Closed-form bounds for peripentacene in the Hubbard model

The molecule is C₄₄H₁₈, with the SMILES c1cc2cc3cc4cc5cccc6c7cccc8cc9cc%10cc%11cccc%12c(c1)c2c1c3c2c4c(c56)c(c87)c9c2c%10c1c%11%12. Its 44 carbons, numbered in that order, have one π orbital each, and the 57 bonds are 1–2–…–30, 31–32–…–37, 38–39, 40–41–42–43–44, 1–30, 3–31, 5–33, 7–35, 9–37, 13–37, 14–39, 18–39, 20–40, 22–42, 24–44, 28–44, 29–31, 32–43, 34–41, 36–38 and 38–40. The Hamiltonian is H = −t Σ hᵢⱼ + U Σ nᵢ↑nᵢ↓, where hᵢⱼ = Σσ (c†ᵢσ cⱼσ + h.c.) hops along a bond. Here t = 1 and U = 4, so energies are in units of t.

We bracket E₀, the lowest energy of this finite lattice model with 44 π electrons, from the bond graph and its spectrum. Working figures are rounded, while bounds come from interval arithmetic.

Bounds are rounded outwards (lower ones down, upper ones up), and working figures to the nearest. Gaps and percentages come from the printed bounds.

The graph is bipartite, with the 22 atoms 1, 3, 5, 7, 9, 11, 13, 15, 17, 19, 21, 23, 25, 27, 29, 32, 34, 36, 39, 40, 42 and 44 on one sublattice and 22 on the other, so by Lieb's theorem the ground state has spin 0. Its adjacency matrix A has no zero eigenvalues, and the eigenvalues are ±x, with x = 2.7843, 2.5884, 2.3687, 2.2784, 2.1819, 1.8912, 1.8794, 1.7746, 1.5936, 1.5321, 1.4293, 1.3174, 1.1901, 1.1768, 1 (four times), 0.8007, 0.7046, 0.3473 and 0.0533. Dropping the repulsion gives E₀ ≥ −2Σx ≥ −63.785.

Langer and Mattis's bound splits H − 44 by spin, into two copies of Tσ + Σsᵢ(nᵢσ − ½), where Tσ is one spin's hopping and sᵢ = 2nᵢ,−σ − 1 = ±1 is conserved. With s the diagonal matrix of those signs, each is at least −½tr√(A² + 1 − (As + sA)). Changing sign on one sublattice reverses only the last term, so by concavity it can be dropped:
E₀ ≥ 44 − tr√(A² + 1) ≈ 44 − 2(2.9584 + 2.7749 + 2.5711 + 2.4882 + 2.4001 + 2.1393 + 2.1289 + 2.0370 + 1.8814 + 1.8296 + 1.7444 + 1.6539 + 1.5545 + 1.5443 + 4×1.4142 + 1.2811 + 1.2233 + 1.0586 + 1.0014) = −35.8544, and the certified bound is E₀ ≥ −35.855.

Counting closed walks avoids the eigenvalues. From tr A² = 114, Jensen's inequality gives E₀ ≥ 44 − 44√(57/22 + 1) ≥ −39.379. The graph has 57 bonds, 96 two-bond paths, 164 three-bond paths, 26 three-armed stars and 14 6-cycles, so tr A⁴ = 2×57 + 4×96 = 498 and tr A⁶ = 2×57 + 12×96 + 6×164 + 12×26 + 12×14 = 2730. The Gauss rule with these moments of y = x² has nodes at the roots of 743y² − 5279y + 5268, 1.2009 and 5.9041, with weights 30.9959 and 13.0041. It can only overestimate √(y + 1), whose fourth derivative is negative, so E₀ ≥ −36.153, which recovers 92% of the 3.524 that Jensen lost.

For upper bounds, let the two spins fill the negative levels of −A with opposite staggered potentials ±Δ. At Δ = 1.4, with ω = √(x² + Δ²), each eigenvalue ±x contributes −x²/ω to the hopping energy and Δ/ω to the total staggered moment.

x | eigenvalues | ω | x²/ω | Δ/ω
2.7843 | 2 | 3.1165 | 2.4875 | 0.4492
2.5884 | 2 | 2.9428 | 2.2767 | 0.4757
2.3687 | 2 | 2.7515 | 2.0392 | 0.5088
2.2784 | 2 | 2.6742 | 1.9412 | 0.5235
2.1819 | 2 | 2.5924 | 1.8364 | 0.5400
1.8912 | 2 | 2.3530 | 1.5200 | 0.5950
1.8794 | 2 | 2.3435 | 1.5072 | 0.5974
1.7746 | 2 | 2.2604 | 1.3932 | 0.6194
1.5936 | 2 | 2.1212 | 1.1972 | 0.6600
1.5321 | 2 | 2.0754 | 1.1310 | 0.6746
1.4293 | 2 | 2.0007 | 1.0211 | 0.6998
1.3174 | 2 | 1.9224 | 0.9028 | 0.7283
1.1901 | 2 | 1.8375 | 0.7708 | 0.7619
1.1768 | 2 | 1.8289 | 0.7572 | 0.7655
1.0000 | 8 | 1.7205 | 0.5812 | 0.8137
0.8007 | 2 | 1.6128 | 0.3975 | 0.8681
0.7046 | 2 | 1.5673 | 0.3168 | 0.8933
0.3473 | 2 | 1.4424 | 0.0836 | 0.9706
0.0533 | 2 | 1.4010 | 0.0020 | 0.9993

The hopping energy is −47.8124, and the moment per atom is m = 0.70842. Each atom's double occupancy is (1 − mᵢ²)/4, and uneven moments only lower the total, so this spin-density wave's repulsion is at most 44(1 − m²) ≈ 21.9182, and E₀ ≤ −25.894. A self-consistent unrestricted determinant reaches −25.971, with |n↑ − n↓| = 0.78 (4, 6, 8, 19, 21, 23), 0.77 (2, 10, 12, 15, 17, 25, 27, 30), 0.76 (1, 11, 16, 26), 0.68 (13, 14, 28, 29) and 0.67 (3, 5, 7, 9, 18, 20, 22, 24, 31, 32, 33, 34, 35, 36, 37, 38, 39, 40, 41, 42, 43, 44) on the atoms in brackets.

The free determinant Φ can also be mixed with Σ(nᵢ↑ − ½)(nᵢ↓ − ½)Φ. Φ's bond orders pᵢⱼ = (sign A)ᵢⱼ are 0.706 (1–2), 0.630 (1–30), 0.543 (2–3), 0.588 (3–4), 0.499 (3–31), 0.581 (4–5), 0.580 (5–6), 0.472 (5–33), 0.631 (12–13), 0.424 (13–14), 0.534 (13–37), 0.535 (31–32), 0.553 (32–33), 0.488 (32–43), 0.540 (33–34) and 0.498 (34–41) up to symmetry. Before rounding, they have Σp⁴ = 6.2104 over all pairs and Σp³ = 10.3876 over bonds. By Wick's theorem the new state has norm² v = (44 + 2×6.2104)/16 = 3.5263, and lies (63.7842 + 2×10.3876)/(4v) = 5.9949 above Φ. This two-state mixture has about −19.7842 + 2.99745 − √(2.99745² + 16v), and gives E₀ ≤ −24.874.

A product of singlets puts the six-electron ground state on the hexagons {1, 2, 3, 29, 30, 31}, {5, 6, 7, 33, 34, 35}, {9, 10, 11, 12, 13, 37}, {14, 15, 16, 17, 18, 39}, {20, 21, 22, 40, 41, 42} and {24, 25, 26, 27, 28, 44} (at most −3.6687 each) and the two-electron one on 32–43 and 36–38 (2 − √8 = −0.8284 each), and leaves one electron on each of atoms 4, 8, 19 and 23. The other 19 bonds average to zero, so E₀ ≤ −23.669.

With the unrestricted determinant, −35.855 ≤ E₀ ≤ −25.971, a gap of 38% of that state's binding energy from separate atoms. The ground state is also a trial state at any other U′, with energy E₀ + (U′ − 4)D, where D = Σ⟨nᵢ↑nᵢ↓⟩. Langer and Mattis's bound is −58.724 at U′ = 0.5 and −16.618 at U′ = 12.5, so (−16.618 + 25.971)/8.5 ≤ D ≤ (−25.971 + 58.724)/3.5. The mean double occupancy D/44 therefore lies between 0.025 and 0.213.